Bounds from concavity in the Hubbard model on the staggered dimer ladder at n = 1

Spin-½ electrons move on an infinite one-dimensional lattice with sites A, B, C and D in each cell. Each cell's bonds, with the far end's cell offset in brackets, are of three types:
  α (strong legs): A–B, D–C(1), with t = 1
  β (weak legs): C–D, B–A(1), with t = 0.5
  γ (rungs): A–C, B–D, with t = 0.25
Each site has three bonds.

  H = −Σ_bonds t T_ij + Σ_sites (U/2) q_i²,

with T_ij = Σ_σ (c†_iσ c_jσ + h.c.) and q_i = n_i − 1. Here U = 2. There is n = 1 electron per site, and e is the ground-state energy per site. What do energy bounds at other values of U prove about w = ⟨∂H/∂U⟩ per site, in any ground state at U = 2?

Bounds on e and w are rounded outwards (lower ones down, upper ones up). Gaps come from the printed numbers.

Here w = 0.5⟨q_i²⟩, averaged over equivalent terms. The ground state at U = 2 is a trial state at any other U, so e(U) ≤ e(2) + (U − 2)w. A lower bound at a larger U therefore limits w from below, and one at a smaller U from above.

Lower bounds come from Anderson's argument. In a symmetry-averaged state equivalent terms have equal means, so one cell of H has the same mean as any cluster operator h with the same total coefficient for each type of term. That mean is at least the lowest level of h over all particle numbers. All sites are equivalent. The coefficients are optimized on the sites A0 B0 D0 A1, and then on A0 B0 C0 D0 A1 B1 C1 D1, there with T_ij and S_i·S_j allowed on further pairs (S_i the spin at i), in 7 s a point. Sites are named by position, so B1 is site B of cell 1. Upper bounds are from matrix-product states of bond dimension up to 56. The gap between the two is given relative to the energy that the upper bound gains over uncorrelated sites, filled at random so as to minimize just the on-site terms. These have energy 0.

At U = 2, with sites numbered from 1 as listed, the coefficients on four sites round to
  h = −2 T_12 − T_24 − 0.5 T_23 + 0.85 q_1² + 3.15 q_2².
With 0, 1, 2, … electrons the lowest levels are about 4.00, −0.52, −2.937, −2.978, −2.978, −2.978, −2.937, −0.52, 4.00. The proved minimum gives e ≥ −2.9779/4 ≥ −0.745.

At U = 4, the coefficients on four sites round to
  h = −2 T_12 − T_24 − 0.5 T_23 + 1.84 q_1² + 6.16 q_2².
The levels are about 8.00, 0.90, −1.95, −2.006, −2.006, −2.006, −1.95, 0.90, 8.00. The proved minimum gives e ≥ −2.0061/4 ≥ −0.502.

The table's other lower bounds, including all those on 8 sites, come from separate certificates that are not shown. Unless stated otherwise, what follows uses the better lower bound in each row.
U | lower bound, 4 sites | lower bound, 8 sites | upper bound | gap
0 | −1.146 | −1.121 | – | –
0.5 | −1.028 | −1.002 | – | –
1 | −0.923 | −0.895 | −0.851 | 5.2%
1.5 | −0.828 | −0.800 | – | –
2 | −0.745 | −0.716 | −0.678 | 5.6%
3 | −0.607 | −0.579 | – | –
4 | −0.502 | −0.477 | −0.453 | 5.3%
6 | −0.362 | −0.343 | – | –
8 | −0.278 | −0.265 | – | –

The chords from U = 2 are:
  to 0: w ≤ (−0.678 + 1.121)/2 ≤ 0.222
  to 0.5: w ≤ (−0.678 + 1.002)/1.5 ≤ 0.216
  to 1: w ≤ (−0.678 + 0.895) ≤ 0.217
  to 1.5: w ≤ (−0.678 + 0.800)/0.5 ≤ 0.244
  to 3: w ≥ (−0.579 + 0.678) ≥ 0.099
  to 4: w ≥ (−0.477 + 0.678)/2 ≥ 0.100
  to 6: w ≥ (−0.343 + 0.678)/4 ≥ 0.083
  to 8: w ≥ (−0.265 + 0.678)/6 ≥ 0.068
So 0.100 ≤ w ≤ 0.216, from U = 4 and 0.5. The trial state has 0.150 (uncertified). With four sites the range is 0.088 to 0.234. The short chord to 3 is not the best, and over so small a step the gap 0.038 amounts to 0.038 in w.

At U = 1 the best chords go to 3 and 0: w ≥ (−0.579 + 0.851)/2 ≥ 0.136 and w ≤ (−0.851 + 1.121) ≤ 0.270, against 0.198 in the trial state.
At U = 4 the best chords go to 6 and 3: w ≥ (−0.343 + 0.453)/2 ≥ 0.055 and w ≤ (−0.453 + 0.579) ≤ 0.126, against 0.081 in the trial state.
Thus w falls by at least 0.01 from U = 1 to 4. Concavity also fills in the table: e(2.5) is at least the average of −0.716 and −0.579, so at least −0.648, and at most −0.678 + 0.5 × (0.216) ≤ −0.570.